From D towards DQG, one inequality at a time: disulfur monoxide (SSO) with S1–S2 at 3.8 Å, (4e, 4o)

The model geometry is Cs, with these bond lengths in Å: S1–O 1.47; S1–S2 1.90. Angle: S2–S1–O 118°. From there S1–S2 is set to 3.8 Å, the pieces moving rigidly. H is the Coulomb Hamiltonian of 4 electrons in the 4 natural orbitals of a ¹A′ CASSCF/def2-SVP solution, with 18 inner orbitals (15 a′, 3 a″) kept full. This finite model is defined by its integrals in double precision, and its lower bounds say nothing about the continuum.

Orbitals (Cs labels; main atomic weights):
1 (a′): σ(S1–S2); S2 3p 51%, S1 3p 32%
2 (a″): mixed π; S2 3p 50%, S1 3p 33%
3 (a″): π*(S1–O, S1–S2); S2 3p 50%, S1 3p 33%
4 (a′): σ*(S1–S2); S2 3p 49%, S1 3p 34%

The determinant Φ with occupations |2200⟩ lies at −869.1917 hartree. E is H's lowest singlet eigenvalue, in millihartree (mEh) from there, and −E will be called the correlation energy. Starting from the D lower bound, how much does each short violated inequality of type Q or G buy?

Energy bounds are rounded outwards (lower ones down, upper ones up). The gaps and percentages that follow come from the printed numbers.

⟨H⟩ is linear in the one- and two-electron density matrices (the moments), so its minimum under conditions that every state obeys is a lower bound, here certified in interval arithmetic. The minimizing moments are called the optimum. With annihilators a, occupations n = a†a and their total N, ⟨B†B⟩ ≥ 0 for any linear combination B of monomials aa (D), a†a† (Q) or a†a (G). The moments are spin-invariant, and obey the sum rules ⟨X(N − 4)⟩ = ⟨XS_z⟩ = 0 for X = 1 or a†a.

Full CI (12 ¹A′ functions) gives a state Ψ with the leading weights |2200⟩ 0.237, |1111⟩ 0.236, |2020⟩ 0.218, |0202⟩ 0.158, |0022⟩ 0.150 and occupations 1.148, 1.028, 0.972, 0.852. With such a weight, Φ may lie well above the Hartree–Fock determinant, which would make relative gaps look smaller. Ψ proves E ≤ −312.597 and is numerically exact, so a lower bound's gap to that is its own slack. D gives E ≥ −837.2, a gap of 168% of the correlation energy, and DQG gives E ≥ −313.123 (0.17%, in 0.02 s). Each step below finds a few monomials that expose a violation in the last optimum, imposes the condition on all their combinations (a small block of its matrix), and minimizes again. Progress is given as a share of the way from D to DQG. Moments are uncertified, and those of the D optimum include the occupations 0.017, 1.983, 1.983, 0.017.

Step 1. The optimum violates G on orbitals 2 [mixed π] and 3 [π*(S1–O, S1–S2)]. Take B₁ = a†₃↓a₂↓ and B₂ = a†₂↑a₃↑.
rounded mean of | Ψ | D
B₁†B₁ = n₂↓(1−n₃↓) = n₂↓ − n₂↓n₃↓ | 0.435 | 0.000
B₂†B₂ = (1−n₂↑)n₃↑ = n₃↑ − n₂↑n₃↑ | 0.407 | 0.000
B₁†B₂ = a†₂↓a₃↓a†₂↑a₃↑ = a†₂↑a†₂↓a₃↓a₃↑ | −0.382 | −1.487
In the last column B₁ has a mean square of about zero, which by Cauchy–Schwarz leaves no room for such a cross term. For B = B₁ + B₂, ⟨B†B⟩ = 0.000 + 0.000 − 2×1.487 = −2.974, against 0.078 in Ψ. Then E ≥ −833.5, up by 3.7, and 0.7% of the way.

Step 2. The optimum violates G on orbitals 1 [σ(S1–S2)], 2 [mixed π], 3 [π*(S1–O, S1–S2)] and 4 [σ*(S1–S2)]. Take B₁ = a†₃↓a₄↓ and B₂ = a†₂↑a₁↑.
rounded mean of | Ψ | after step 1
B₁†B₁ = (1−n₃↓)n₄↓ = n₄↓ − n₃↓n₄↓ | 0.257 | 0.015
B₂†B₂ = n₁↑(1−n₂↑) = n₁↑ − n₁↑n₂↑ | 0.317 | 0.015
B₁†B₂ = a†₄↓a₃↓a†₂↑a₁↑ = a†₂↑a†₄↓a₃↓a₁↑ | 0.243 | 0.537
In the last column the cross term's size exceeds the Cauchy–Schwarz limit √(0.015×0.015) = 0.015. For B = B₁ − B₂, ⟨B†B⟩ = 0.015 + 0.015 − 2×0.537 = −1.044, against 0.088 in Ψ. Then E ≥ −832.4, up by 1.1, and 0.9% of the way.

Step 3. The optimum violates G on orbitals 1 [σ(S1–S2)], 2 [mixed π] and 3 [π*(S1–O, S1–S2)]. Take B₁ = a†₃↑a₁↓ and B₂ = a†₂↑a₁↓.
rounded mean of | Ψ | after step 2
B₁†B₁ = n₁↓(1−n₃↑) = n₁↓ − n₁↓n₃↑ | 0.257 | 0.012
B₂†B₂ = n₁↓(1−n₂↑) = n₁↓ − n₁↓n₂↑ | 0.238 | −0.001
B₁†B₂ = −n₁↓a†₂↑a₃↑ | 0.000 | 0.384
The last column's −0.001 for B₂ is already impossible, and the cross term makes it worse. For B = B₁ − B₂, ⟨B†B⟩ = 0.012 − 0.001 − 2×0.384 = −0.757, against 0.495 in Ψ. Then E ≥ −831.9, up by 0.5, and 1.0% of the way.

Step 4. The optimum violates G on orbitals 1 [σ(S1–S2)], 2 [mixed π], 3 [π*(S1–O, S1–S2)] and 4 [σ*(S1–S2)]. Take B₁ = a†₃↑a₄↓ and B₂ = a†₂↑a₁↓.
rounded mean of | Ψ | after step 3
B₁†B₁ = (1−n₃↑)n₄↓ = n₄↓ − n₃↑n₄↓ | 0.178 | 0.010
B₂†B₂ = n₁↓(1−n₂↑) = n₁↓ − n₁↓n₂↑ | 0.238 | 0.007
B₁†B₂ = a†₄↓a₃↑a†₂↑a₁↓ = a†₂↑a†₄↓a₃↑a₁↓ | −0.120 | −0.374
In the last column the cross term's size exceeds the Cauchy–Schwarz limit √(0.010×0.007) = 0.008. For B = B₁ + B₂, ⟨B†B⟩ = 0.010 + 0.007 − 2×0.374 = −0.731, against 0.176 in Ψ. Then E ≥ −830.1, up by 1.8, and 1.4% of the way.

Step 5. The optimum violates G on orbitals 1 [σ(S1–S2)] and 2 [mixed π]. Take B₁ = a†₂↓a₁↓ and B₂ = a†₁↑a₂↑.
rounded mean of | Ψ | after step 4
B₁†B₁ = n₁↓(1−n₂↓) = n₁↓ − n₁↓n₂↓ | 0.317 | 0.101
B₂†B₂ = (1−n₁↑)n₂↑ = n₂↑ − n₁↑n₂↑ | 0.257 | 0.092
B₁†B₂ = a†₁↓a₂↓a†₁↑a₂↑ = a†₁↑a†₁↓a₂↓a₂↑ | 0.001 | −0.523
In the last column the cross term's size exceeds the Cauchy–Schwarz limit √(0.101×0.092) = 0.096. For B = B₁ + B₂, ⟨B†B⟩ = 0.101 + 0.092 − 2×0.523 = −0.853, against 0.576 in Ψ. Then E ≥ −829.4, up by 0.7, and 1.5% of the way.

Step 6. The optimum violates G on orbitals 1 [σ(S1–S2)], 2 [mixed π], 3 [π*(S1–O, S1–S2)] and 4 [σ*(S1–S2)]. Take B₁ = a†₃↑a₂↑, B₂ = a†₂↓a₃↓ and B₃ = a†₁↑a₄↑.
rounded mean of | Ψ | after step 5
B₁†B₁ = n₂↑(1−n₃↑) = n₂↑ − n₂↑n₃↑ | 0.435 | 0.510
B₂†B₂ = (1−n₂↓)n₃↓ = n₃↓ − n₂↓n₃↓ | 0.407 | 0.490
B₃†B₃ = (1−n₁↑)n₄↑ = n₄↑ − n₁↑n₄↑ | 0.347 | 0.478
B₁†B₂ = a†₂↑a₃↑a†₂↓a₃↓ = a†₂↑a†₂↓a₃↓a₃↑ | −0.382 | −0.500
B₁†B₃ = a†₂↑a₃↑a†₁↑a₄↑ = −a†₁↑a†₂↑a₄↑a₃↑ | −0.121 | 0.367
B₂†B₃ = a†₃↓a₂↓a†₁↑a₄↑ = −a†₁↑a†₃↓a₄↑a₂↓ | 0.120 | 0.266
For B = B₁ + B₂ − B₃, the last column gives ⟨B†B⟩ = 0.510 + 0.490 + 0.478 − 2×0.500 − 2×0.367 − 2×0.266 = −0.788, against 0.427 in Ψ. Then E ≥ −826.6, up by 2.8, and 2.0% of the way.

Step 7. The optimum violates G on orbitals 1 [σ(S1–S2)] and 2 [mixed π]. Take B₁ = a†₂↑a₁↓ and B₂ = a†₁↑a₂↓.
rounded mean of | Ψ | after step 6
B₁†B₁ = n₁↓(1−n₂↑) = n₁↓ − n₁↓n₂↑ | 0.238 | 0.154
B₂†B₂ = (1−n₁↑)n₂↓ = n₂↓ − n₁↑n₂↓ | 0.178 | 0.023
B₁†B₂ = a†₁↓a₂↑a†₁↑a₂↓ = −a†₁↑a†₁↓a₂↓a₂↑ | −0.001 | 0.333
In the last column the cross term's size exceeds the Cauchy–Schwarz limit √(0.154×0.023) = 0.060. For B = B₁ − B₂, ⟨B†B⟩ = 0.154 + 0.023 − 2×0.333 = −0.489, against 0.418 in Ψ. Then E ≥ −826.2, up by 0.4, and 2.1% of the way.

Step 8. The optimum violates G on orbitals 1 [σ(S1–S2)], 2 [mixed π], 3 [π*(S1–O, S1–S2)] and 4 [σ*(S1–S2)]. Take B₁ = a†₄↓a₁↓, B₂ = a†₃↓a₂↓ and B₃ = a†₁↑a₄↑.
rounded mean of | Ψ | after step 7
B₁†B₁ = n₁↓(1−n₄↓) = n₁↓ − n₁↓n₄↓ | 0.495 | 0.460
B₂†B₂ = n₂↓(1−n₃↓) = n₂↓ − n₂↓n₃↓ | 0.435 | 0.444
B₃†B₃ = (1−n₁↑)n₄↑ = n₄↑ − n₁↑n₄↑ | 0.347 | 0.422
B₁†B₂ = a†₁↓a₄↓a†₃↓a₂↓ = −a†₁↓a†₃↓a₄↓a₂↓ | −0.123 | 0.287
B₁†B₃ = a†₁↓a₄↓a†₁↑a₄↑ = a†₁↑a†₁↓a₄↓a₄↑ | −0.375 | −0.498
B₂†B₃ = a†₂↓a₃↓a†₁↑a₄↑ = −a†₁↑a†₂↓a₄↑a₃↓ | 0.124 | 0.402
For B = B₁ − B₂ + B₃, the last column gives ⟨B†B⟩ = 0.460 + 0.444 + 0.422 − 2×0.287 − 2×0.498 − 2×0.402 = −1.048, against 0.525 in Ψ. Then E ≥ −690.6, up by 135.6, and 28% of the way.

Step 9. The optimum violates G on orbitals 1 [σ(S1–S2)], 2 [mixed π], 3 [π*(S1–O, S1–S2)] and 4 [σ*(S1–S2)]. Take B₁ = a†₄↑a₂↓ and B₂ = a†₁↑a₃↓.
rounded mean of | Ψ | after step 8
B₁†B₁ = n₂↓(1−n₄↑) = n₂↓ − n₂↓n₄↑ | 0.257 | 0.188
B₂†B₂ = (1−n₁↑)n₃↓ = n₃↓ − n₁↑n₃↓ | 0.170 | 0.141
B₁†B₂ = a†₂↓a₄↑a†₁↑a₃↓ = a†₁↑a†₂↓a₄↑a₃↓ | −0.124 | −0.337
In the last column the cross term's size exceeds the Cauchy–Schwarz limit √(0.188×0.141) = 0.163. For B = B₁ + B₂, ⟨B†B⟩ = 0.188 + 0.141 − 2×0.337 = −0.345, against 0.179 in Ψ. Then E ≥ −687.0, up by 3.6, and 29% of the way.

Step 10. The optimum violates G on orbital 2 [mixed π]. For B = a†₂↑a₂↓, B†B = (1−n₂↑)n₂↓ = n₂↓ − n₂↑n₂↓ has the mean 0.118 in Ψ, but −0.063 in that optimum. Then E ≥ −685.7, up by 1.3, and 29% of the way.

Some later steps, taken in the same way:
step | type | the block's lowest eigenvalue | E ≥ | of the way | gap over −E
15 | G | −0.095 | −678.4 | 30% | 117%
20 | G | −0.015 | −667.0 | 32% | 113%
30 | G | −0.000026 | −666.1 | 33% | 113%
33 | G | −0.000010 | −666.1 | 33% | 113%

At step 10, withdrawing the block of step 1, 2, 3, 4, 5, 6, 7, 8, 9 or 10 would cost under 0.1, under 0.1, under 0.1, 3.6, under 0.1, 110.3, under 0.1, 125.7, 4.9 or 1.3 mEh. After step 33 the search finds nothing more to add. After step 33, the whole matrices still have an eigenvalue of −0.0024 in Q and −0.75 in G.